N-representability conditions along a potential curve: starting from one C–H σ bond and one Si–C σ bond of dimethylsilane

We compare three geometries.
A. Dimethylsilane (C₂H₈Si, SMILES C[SiH2]C, with its heavy atoms numbered from the left). Bond lengths in Å: Si–C3 1.90; C3–H9 1.09.
B. Dimethylsilane, with its Si–C3 bond stretched from 1.90 to 2.15 Å. Bond lengths in Å: C3–H9 1.09.
C. Dimethylsilane, with its Si–C3 bond stretched from 1.90 to 2.50 Å. Bond lengths in Å: C3–H9 1.09.

We keep 4 electrons in 4 localized RHF/cc-pVDZ orbitals, and freeze the other 30. Filled in the mean field: 1 = σ(C3–H9), 2 = σ(Si–C3). Empty: 3 = σ*(Si–C3), 4 = σ*(C3–H9).

H = Σ h_pq E_pq + ½ Σ (pq|rs)(E_pq E_rs − δ_qr E_ps), where E_pq = a_p†a_q + b_p†b_q, and a and b annihilate up and down electrons. Our bounds are for this finite model, defined by these rounded integrals, with h_pq = h_qp, (pq|rs) = (qp|rs) = (rs|pq) and all others zero. Repulsion integrals under 8 were replaced by their mean field. All energies are in millihartree. H leaves out the nuclear repulsion and the frozen electrons' energy, which change with the geometry, so only the gaps can be compared between geometries. Each integral is given at A/B/C.
h11 = −2119/−2078/−2039, h22 = −1961/−1789/−1593, h33 = −1096/−1143/−1160, h44 = −1265/−1220/−1171, h12 = −146/−132/−108, h13 = 47/32/30, h14 = −163/−147/−130, h23 = 254/263/274, h24 = −44/−43/−41, h34 = 34/30/30
(11|11) = 682/686/691, (11|22) = 402/381/358, (11|33) = 341/339/332, (11|44) = 627/628/630, (22|22) = 603/546/478, (22|33) = 469/450/417, (22|44) = 410/388/362, (33|33) = 421/418/403, (33|44) = 350/346/336, (44|44) = 630/629/628
(12|12) = 20/18/17, (13|13) = 13/14/16, (14|14) = 151/151/151, (23|23) = 102/110/117, (24|24) = 21/19/17, (34|34) = 15/16/16
(11|12) = 21/19/12, (11|13) = −8/0/0, (11|23) = −98/−106/−116, (11|24) = 26/26/26, (22|12) = 22/22/22, (22|13) = −19/−20/−20, (22|14) = 90/81/71, (22|23) = −72/−64/−57, (33|12) = 13/14/15, (33|13) = −13/−14/−14, (33|14) = 74/73/70, (33|23) = −40/−40/−37, (44|12) = 13/12/0, (44|23) = −107/−114/−122, (44|24) = 17/17/18
(12|13) = −13/−14/−15, (12|14) = 8/9/12, (12|23) = 0/−8/−9, (12|24) = 17/15/12, (12|34) = −13/−13/−12, (13|24) = −12/−11/−11, (13|34) = 12/13/13, (14|23) = −42/−43/−43, (24|34) = −16/−16/−15

We want one set of conditions that bounds the energy E of the lowest singlet well at all three geometries. Which are needed where? The variational 2-RDM (two-electron reduced density matrix) lower bound, or bootstrap, is a semidefinite program. Its unknowns are the one- and two-body moments (expectation values), and it minimizes ⟨H⟩ under conditions that the true state meets. The moments that it finds, the minimizer, need not be those of any state. They can be taken real, and averaged over spin rotations. We start with the sum rules ⟨N⟩ = 4, ⟨E_pq N⟩ = 4⟨E_pq⟩ and ⟨S²⟩ = 0, and with ⟨O†O⟩ ≥ 0 for every O that removes two electrons (the P condition), adds two (Q) or moves one (G). At each step we try further conditions, going on to larger ones, up to a limit, if none gains much. We shortlist them by their results, and from that list keep the cheapest that lowers the largest gap at least nine tenths as much as the best.

For orbital 1, say, α1 = a1†a1, β1 = b1†b1, α1′ = 1 − α1, n1 = E11, m1 = 2 − n1, S1 is its spin, and z1, s1 and d1 project on zero, single and double occupation. Numbers are computed in floating point unless they are called proved. Proved bounds are rounded outwards. Unproved energies and gains can be off by 1 in their last digit, as we round them so that they add up. Working uses the printed numbers, an expectation value given without working uses the unrounded moments, and a 0 may be a small number rounded.

The upper bounds come from trial states. Their main configurations are given as the number of electrons in each orbital, with their weights rounded down.
At A, the lowest singlet eigenvector is at −5331.315, with 2200 98.4%, 0202 0.76%, 2020 0.57%, 1111 0.16%.
At B, the lowest singlet eigenvector is at −5042.614, with 2200 97.8%, 2020 1.1%, 0202 0.75%, 1111 0.19%.
At C, the lowest singlet eigenvector is at −4733.092, with 2200 96.3%, 2020 2.5%, 0202 0.73%, 1111 0.21%, 0022 0.02%, 1120 0.02%.

Step 1. P, Q and G leave gaps of 0.766, 0.939 and 1.171.

We look at A. We show a few of the moments, rounded, in units of 10⁻⁵. We mostly pick ones that differ a lot from the trial state's, or that a test below depends on.
moment | meaning | trial state | minimizer
z2 | σ(Si–C3) empty | 586 | 654
m1m2 | holes in σ(C3–H9) times holes in σ(Si–C3) | 196 | 433
m2n4 | holes in σ(Si–C3) times electrons in σ*(C3–H9) | 232 | 452
n3n4 | electrons in σ*(Si–C3) times electrons in σ*(C3–H9) | 187 | 433
S2·S4 | spin correlation of σ(Si–C3) and σ*(C3–H9) | 40 | 52
E32² | a pair from σ(Si–C3) to σ*(Si–C3) | −15126 | −15814
E41² | a pair from σ(C3–H9) to σ*(C3–H9) | −17436 | −17889
Against the trial state, the minimizer changes the terms of H that move no electrons by +0.79. Among the others, it saves most on moving a pair from σ(Si–C3) to σ*(Si–C3) (−0.70), then a pair from σ(C3–H9) to σ*(C3–H9) (−0.68), then a pair from σ(Si–C3) to σ*(C3–H9) (−0.22).
With K = n3 + n4 electrons excited, ⟨K(K − 1)⟩/⟨K⟩ would be 1 for double excitations alone. It is 1.01 in the trial state and 1.20 in the minimizer, whose excitations come in larger bunches.

To find the numbered tests, we scan thousands of simple inequalities at the minimizer, and pick a few that it breaks, favouring short ones with a large estimated gain.

(1) W = S2·S3 − S2·S4 vanishes unless σ(Si–C3) has an unpaired electron. If only orbital 3 has one too, W ≥ −¾, and if only 4 has, W ≥ −¼. If both have, W is 0 in the quartet and ±½√3 in the doublets. So, rounding down, W ≥ −⅞ s2.
⟨⅞ s2 + S2·S3 − S2·S4⟩ = ⅞(108) + (−84) − 52 = −41.5, which is impossible. The trial state gives 24.7.

We look at B.
moment | meaning | trial state | minimizer
m1m2 | holes in σ(C3–H9) times holes in σ(Si–C3) | 254 | 607
m2n3 | holes in σ(Si–C3) times electrons in σ*(Si–C3) | 4740 | 5028
m2n4 | holes in σ(Si–C3) times electrons in σ*(C3–H9) | 278 | 616
n3n4 | electrons in σ*(Si–C3) times electrons in σ*(C3–H9) | 240 | 605
E41² | a pair from σ(C3–H9) to σ*(C3–H9) | −17400 | −17944
Against the trial state, the minimizer changes the terms of H that move no electrons by +0.95. Among the others, it saves most on moving a pair from σ(C3–H9) to σ*(C3–H9) (−0.82), then a pair from σ(Si–C3) to σ*(Si–C3) (−0.72).
⟨K(K − 1)⟩/⟨K⟩ is 1.21, against 1.02 in the trial state.

Erdahl's T1 condition is ⟨O†O + OO†⟩ ≥ 0 for any sum O of products of three annihilators. The three-body terms cancel.
(2) This tests the amplitude for moving two electrons from σ(C3–H9) and σ*(Si–C3) to σ(Si–C3) and σ*(C3–H9) with the T1 operators u = a2a3b4, v = a1a4b4 and w = a1a3b3, writing (u,v) for ⟨u†v + vu†⟩.
(u,u) = ⟨α2α3β4 + α2′α3′β4′⟩ = ⟨½ m2 − ¼ m2n3 − ¼ m2n4 + ¼ n3n4 + ⅓ S2·S3 − ⅓ S2·S4 − ⅓ S3·S4⟩ = ½(2583) − ¼(5028) − ¼(616) + ¼(605) + ⅓(−96) − ⅓(75) − ⅓(−74) ≈ −0.6, which is already impossible
(v,v) = ⟨α1α4β4 + α1′α4′β4′⟩ = ⟨½ m1 + d4 − ½ m1n4⟩ = ½(1805) + 837 − ½(3464) = 7.5
(w,w) = ⟨α1α3β3 + α1′α3′β3′⟩ = ⟨½ m1 + d3 − ½ m1n3⟩ = ½(1805) + 1223 − ½(609) = 1821
(u,v) = ⟨a1†a4†a3a2⟩ = ⟨⅙ E12E43 − ⅙ E42E13⟩ = ⅙(132) − ⅙(114) = 3
(u,w) = ⟨a2†b4†b3a1⟩ = ⟨⅓ E21E43 + ⅙ E41E23⟩ = ⅓(1625) + ⅙(−1555) = 282.5
(v,w) = ⟨a4†b4†b3a3⟩ = ⟨½ E43²⟩ = ½(515) = 257.5
For O = 5u + 3v − w, (O,O) = 25(−0.6) + 9(7.5) + 1821 + 30(3) − 10(282.5) − 6(257.5) = −2406.5, which is impossible. The trial state gives 83.

We look at C. The unit is now 10⁻⁴.
moment | meaning | trial state | minimizer
z2 | σ(Si–C3) empty | 261 | 272
m1m2 | holes in σ(C3–H9) times holes in σ(Si–C3) | 34 | 80
m1n3 | holes in σ(C3–H9) times electrons in σ*(Si–C3) | 39 | 82
n3n4 | electrons in σ*(Si–C3) times electrons in σ*(C3–H9) | 31 | 78
E41² | a pair from σ(C3–H9) to σ*(C3–H9) | −1738 | −1806
Against the trial state, the minimizer changes the terms of H that move no electrons by +1.13. Among the others, it saves most on moving a pair from σ(C3–H9) to σ*(C3–H9) (−1.03), then a pair from σ(Si–C3) to σ*(Si–C3) (−0.68), then two electrons from σ(C3–H9) and σ(Si–C3) to σ*(Si–C3) and σ*(C3–H9) (−0.39).

(3) This tests the amplitude for moving two electrons from σ(C3–H9) and σ*(Si–C3) to σ(Si–C3) and σ*(C3–H9) with the T1 operators u = a1b3a4, v = a2a3b3 and w = a2a4b4.
(u,u) = ⟨α1β3α4 + α1′β3′α4′⟩ = ⟨½ m1 − ¼ m1n3 − ¼ m1n4 + ¼ n3n4 − ⅓ S1·S3 + ⅓ S1·S4 − ⅓ S3·S4⟩ = 0
(v,v) = ⟨α2α3β3 + α2′α3′β3′⟩ = ⟨½ m2 + d3 − ½ m2n3⟩ = 1
(w,w) = ⟨α2α4β4 + α2′α4′β4′⟩ = ⟨½ m2 + d4 − ½ m2n4⟩ = 326
(u,v) = ⟨−a1†a4†a3a2⟩ = ⟨−⅙ E12E43 + ⅙ E42E13⟩ = 0
(u,w) = ⟨−a2†b4†b3a1⟩ = ⟨−⅓ E21E43 − ⅙ E41E23⟩ = −44
(v,w) = ⟨a4†b4†b3a3⟩ = ⟨½ E43²⟩ = 40
For O = 5u − 3v + w, (O,O) = 25(0) + 9(1) + 326 − 30(0) + 10(−44) − 6(40) = −345, which is impossible. The trial state gives 54.

(4) The spin of σ*(C3–H9) can couple to σ(Si–C3) only while that holds one electron, and S2·S4 is −¾ in a singlet and ¼ in a triplet. So S2·S4 ≤ ¼ s2.
⟨¼ s2 − S2·S4⟩ = ¼(14) − 9 = −5.5, which is impossible. The trial state gives 0.9.

T2 is like T1, but for products of a creator followed by two annihilators. Braces limit O to some orbitals. Three sets in braces give the orbitals for each of O's three factors. Doublet or quartet limits O to that spin. We can ask that a few orbitals have a positive reduced density matrix, with only the electron numbers and spins that the other orbitals can complete. Its higher moments are new unknowns, shared with any other condition on those orbitals.
A condition's cost is its number of Lagrange multipliers: one for an equation or inequality, and r(r + 1)/2 for each spin block with r rows, which makes 424 for P, Q and G. Its gain is the rise in the bound when we add it and solve again.
To search for good orbitals for a type of condition, we estimate the gains of many choices at one geometry, solve with up to three of the most promising, and list the best at that geometry. Other candidates may just take the orbitals of a numbered test. In all we solve with 21 conditions, and list 10.
condition | cost | gain at A | gain at B | gain at C | largest gap
(4) alone | 1 | 0.028 | 0.029 | 0.040 | 1.131
(3) alone | 1 | 0.321 | 0.493 | 0.571 | 0.600
quartet T2 on {1,4} | 3 | 0.002 | 0.000 | 0.000 | 1.171
T1 on {1,2} | 3 | 0.000 | 0.000 | 0.000 | 1.171
(2) with any coefficients | 6 | 0.522 | 0.643 | 0.596 | 0.575
density matrix of {2,4} | 15 | 0.037 | 0.033 | 0.051 | 1.120
doublet T1 on {2}{1,2}{3,4} | 21 | 0.347 | 0.445 | 0.431 | 0.740
(1) for every choice of orbitals | 24 | 0.070 | 0.078 | 0.094 | 1.077
T2 on {2,3}†{1}{1,4} | 24 | 0.209 | 0.263 | 0.268 | 0.903
(2) for every choice of orbitals | 24 | 0.511 | 0.654 | 0.640 | 0.531
We keep (2) with any coefficients, and the gaps become 0.244, 0.296 and 0.575.

Step 2. The largest gap is at C.
moment | meaning | trial state | minimizer
d3 | σ*(Si–C3) doubly occupied | 263 | 278
m1m2 | holes in σ(C3–H9) times holes in σ(Si–C3) | 34 | 66
m1n3 | holes in σ(C3–H9) times electrons in σ*(Si–C3) | 39 | 79
m2n3 | holes in σ(Si–C3) times electrons in σ*(Si–C3) | 1067 | 1111
E31E42 | electrons from σ(C3–H9) to σ*(Si–C3) and from σ(Si–C3) to σ*(C3–H9) | 24 | 99

(5) This tests the amplitude for moving a pair from σ(C3–H9) to σ(Si–C3) with the T1 operators u = a2b2a3 and v = a1b1a3.
(u,u) = ⟨α2β2α3 + α2′β2′α3′⟩ = ⟨½ n3 + z2 − ½ m2n3⟩ = ½(572) + 269 − ½(1111) = −0.5, which is already impossible
(v,v) = ⟨α1β1α3 + α1′β1′α3′⟩ = ⟨½ n3 + z1 − ½ m1n3⟩ = ½(572) + 81 − ½(79) = 327.5
(u,v) = ⟨a2†b2†b1a1⟩ = ⟨½ E21²⟩ = ½(76) = 38
For O = 11u − v, (O,O) = 121(−0.5) + 327.5 − 22(38) = −569, which is impossible. The trial state gives 49.

(6) The spin of σ*(Si–C3) can't pair fully with σ(Si–C3) and σ*(C3–H9) at once. They have spin j ≤ 1, and its product with a spin ½ is at least −(j + 1)/2. So S3·(S2 + S4) ≥ −s3.
⟨s3 + S2·S3 + S3·S4⟩ = 17 + (−11) + (−10) = −4, which is impossible. The trial state gives 0.4.

We solve with 16 conditions, and list 8.
condition | cost | gain at A | gain at B | gain at C | largest gap
(6) alone | 1 | 0.000 | 0.001 | 0.017 | 0.558
quartet T2 on {1,2} | 3 | 0.000 | 0.000 | 0.000 | 0.575
T1 on {2,3} | 3 | 0.000 | 0.000 | 0.002 | 0.573
(5) with any coefficients | 3 | 0.002 | 0.009 | 0.060 | 0.515
T2 on {2,4}†{1}{4} | 13 | 0.000 | 0.000 | 0.020 | 0.555
density matrix of {1,3} | 15 | 0.006 | 0.003 | 0.029 | 0.546
doublet T1 on {2}{1,2}{3,4} | 21 | 0.033 | 0.068 | 0.124 | 0.451
(5) for every choice of orbitals | 24 | 0.002 | 0.009 | 0.060 | 0.515
We keep doublet T1 on {2}{1,2}{3,4}, and the gaps become 0.211, 0.228 and 0.451.

Step 3. The largest gap is at C. The unit is now 10⁻⁵.
moment | meaning | trial state | minimizer
m1m2 | holes in σ(C3–H9) times holes in σ(Si–C3) | 338 | 516
m1n3 | holes in σ(C3–H9) times electrons in σ*(Si–C3) | 391 | 627
m2n3 | holes in σ(Si–C3) times electrons in σ*(Si–C3) | 10672 | 11004
n3n4 | electrons in σ*(Si–C3) times electrons in σ*(C3–H9) | 313 | 495
E31E42 | electrons from σ(C3–H9) to σ*(Si–C3) and from σ(Si–C3) to σ*(C3–H9) | 238 | 822

(7) This tests the amplitude for moving a pair from σ(C3–H9) to σ(Si–C3) with the T2 operators u = E13a2, v = E21a3 and w = E23a1.
(u,u) = ⟨m2 − ½ m1m2 + ½ m1n3 − ½ m2n3 − 2 S1·S3⟩ = 58
(v,v) = ⟨m1 − ½ m1m2 − ½ m1n3 + ½ m2n3 − 2 S1·S2⟩ = 7044
(w,w) = ⟨m1 − ½ m1m2 − ½ m1n3 + ½ m2n3 − 2 S2·S3⟩ = 6972
(u,v) = ⟨−½ E21²⟩ = −354
(u,w) = ⟨−½ E21²⟩ = −354
(v,w) = ⟨−½ m1 + ¼ m1m2 + ¼ m1n3 − ¼ m2n3 + S1·S2 − S1·S3 + S2·S3⟩ = −3680
For O = 10u + v + w, (O,O) = 100(58) + 7044 + 6972 + 20(−354) + 20(−354) + 2(−3680) = −1704, which is impossible. The trial state gives 3139. Mixing in 1704/4843 ≈ 35% of the trial state would repair it, so alone it can close at most that much of the gap.

(8) This tests the amplitude for moving a pair from σ(C3–H9) to σ(Si–C3) with the T1 operators u = a2b2a3, v = a1b1a3 and w = a1a3b3.
(u,u) = ⟨α2β2α3 + α2′β2′α3′⟩ = ⟨½ n3 + z2 − ½ m2n3⟩ = 16
(v,v) = ⟨α1β1α3 + α1′β1′α3′⟩ = ⟨½ n3 + z1 − ½ m1n3⟩ = 3320
(w,w) = ⟨α1α3β3 + α1′α3′β3′⟩ = ⟨½ m1 + d3 − ½ m1n3⟩ = 3329
(u,v) = ⟨a2†b2†b1a1⟩ = ⟨½ E21²⟩ = 354
(u,w) = ⟨−a1†b3†b2a2⟩ = ⟨−½ E12E32⟩ = −155
(v,w) = ⟨b3†b1α1′ − b3†b1α3⟩ = ⟨−½ E31n3 + ½ E31m1⟩ = −18
For O = 20u − 2v + w, (O,O) = 400(16) + 4(3320) + 3329 − 80(354) + 40(−155) − 4(−18) = −11439, which is impossible. The trial state gives 3837. So alone it can close at most 11439/15276 ≈ 75% of the gap.

We solve with 25 conditions, and list 11. From a long list like this one we also drop some at random, but never the best of all at that geometry.
condition | cost | gain at A | gain at B | gain at C | largest gap
(8) alone | 1 | 0.000 | 0.001 | 0.047 | 0.404
(7) alone | 1 | 0.000 | 0.000 | 0.005 | 0.446
T1 on {1,2} | 3 | 0.000 | 0.000 | 0.000 | 0.451
quartet T2 on {1,2} | 3 | 0.000 | 0.000 | 0.000 | 0.451
doublet T1 on {3}{4}{1,3} | 6 | 0.000 | 0.000 | 0.004 | 0.447
(7) with any coefficients | 6 | 0.000 | 0.000 | 0.005 | 0.446
doublet T1 on {4}{1,2}{3,4} | 21 | 0.032 | 0.030 | 0.015 | 0.436
T1 on {3}{1,2}{1,2,3} | 22 | 0.028 | 0.021 | 0.090 | 0.361
T1 on {1,2,3} | 37 | 0.029 | 0.031 | 0.125 | 0.326
quartet T2 on {1,2,4} | 45 | 0.032 | 0.026 | 0.084 | 0.367
T2 on {1,3}†{2}{1,3} | 46 | 0.001 | 0.000 | 0.025 | 0.426
We keep T1 on {1,2,3}, and the gaps become 0.182, 0.197 and 0.326.

Step 4. The largest gap is at C.
moment | meaning | trial state | minimizer
m1n3 | holes in σ(C3–H9) times electrons in σ*(Si–C3) | 391 | 622
m2n3 | holes in σ(Si–C3) times electrons in σ*(Si–C3) | 10672 | 10904
m2n4 | holes in σ(Si–C3) times electrons in σ*(C3–H9) | 346 | 567
n3n4 | electrons in σ*(Si–C3) times electrons in σ*(C3–H9) | 313 | 545
E41E32 | electrons from σ(C3–H9) to σ*(C3–H9) and from σ(Si–C3) to σ*(Si–C3) | 7821 | 8280

(9) This tests the amplitude for moving two electrons from σ(C3–H9) and σ*(Si–C3) to σ(Si–C3) and σ*(C3–H9) with the T1 operators u = a2b3a4, v = a1a3b3 and w = a2b2a4.
(u,u) = ⟨α2β3α4 + α2′β3′α4′⟩ = ⟨½ m2 − ¼ m2n3 − ¼ m2n4 + ¼ n3n4 − ⅓ S2·S3 + ⅓ S2·S4 − ⅓ S3·S4⟩ = 154
(v,v) = ⟨α1α3β3 + α1′α3′β3′⟩ = ⟨½ m1 + d3 − ½ m1n3⟩ = 3281
(w,w) = ⟨α2β2α4 + α2′β2′α4′⟩ = ⟨½ n4 + z2 − ½ m2n4⟩ = 3275
(u,v) = ⟨−a2†a4†a3a1⟩ = ⟨−⅙ E21E43 + ⅙ E41E23⟩ = −710
(u,w) = ⟨−b3†b2α2′ + b3†b2α4⟩ = ⟨−½ E32m2 + ⅓ E32n4 + ⅙ E42E34⟩ = 172
(v,w) = 0
For O = 19u + 4v − w, (O,O) = 361(154) + 16(3281) + 3275 + 152(−710) − 38(172) − 8(0) = −3091, which is impossible. The trial state gives 5440. So alone it can close at most 3091/8531 ≈ 36% of the gap.

We solve with 22 conditions, and list 10.
condition | cost | gain at A | gain at B | gain at C | largest gap
(9) alone | 1 | 0.000 | 0.000 | 0.018 | 0.308
quartet T2 on {1,2} | 3 | 0.000 | 0.000 | 0.000 | 0.326
(9) with any coefficients | 6 | 0.019 | 0.028 | 0.022 | 0.304
doublet T1 on {1}{2,4}{2,4} | 10 | 0.009 | 0.005 | 0.005 | 0.321
density matrix of {1,3} | 15 | 0.004 | 0.001 | 0.001 | 0.325
T1 on {1,2,4} | 37 | 0.038 | 0.025 | 0.027 | 0.299
T2 on {2,4}†{4}{1,3} | 46 | 0.011 | 0.006 | 0.014 | 0.312
doublet T1 on {3,4}{3,4}{1,2,4} | 55 | 0.063 | 0.056 | 0.042 | 0.284
T2 on {2,3,4}†{3}{1,2,3} | 141 | 0.004 | 0.006 | 0.030 | 0.296
doublet T1 on {1,3,4}{2,3,4}{2,3,4} | 153 | 0.137 | 0.140 | 0.252 | 0.074
We keep doublet T1 on {1,3,4}{2,3,4}{2,3,4}, and the gaps become 0.045, 0.057 and 0.074.

T2′ extends T2 by letting each of its two squares add its own single annihilators, on any of the same orbitals, to O.
The non-parallelity error, the largest gap less the smallest, has gone from 0.405 to 0.029. For comparison, P, Q and G would leave 0.042, 0.051 and 0.054 with all of T1 at a cost of 220, or 0.002, 0.004 and 0.003 with all of T2′ at a cost of 2928.

For the conditions that we kept, the Lagrange multipliers write H as a constant plus terms with nonnegative expectation values (a sum-of-squares certificate, too long to print). Rounding them and the trial states, checking in exact arithmetic and rounding the result outwards proves −5331.361 ≤ E(A) ≤ −5331.315, −5042.671 ≤ E(B) ≤ −5042.613 and −4733.167 ≤ E(C) ≤ −4733.091.
Evaluating the certificate in the trial state shows where the remaining gap at C is, rounded so as to add up: 0.013 in P, 0.013 in Q, 0.046 in G and 0.002 in doublet T1 on {1,3,4}{2,3,4}{2,3,4}. The other conditions have under 0.001 each.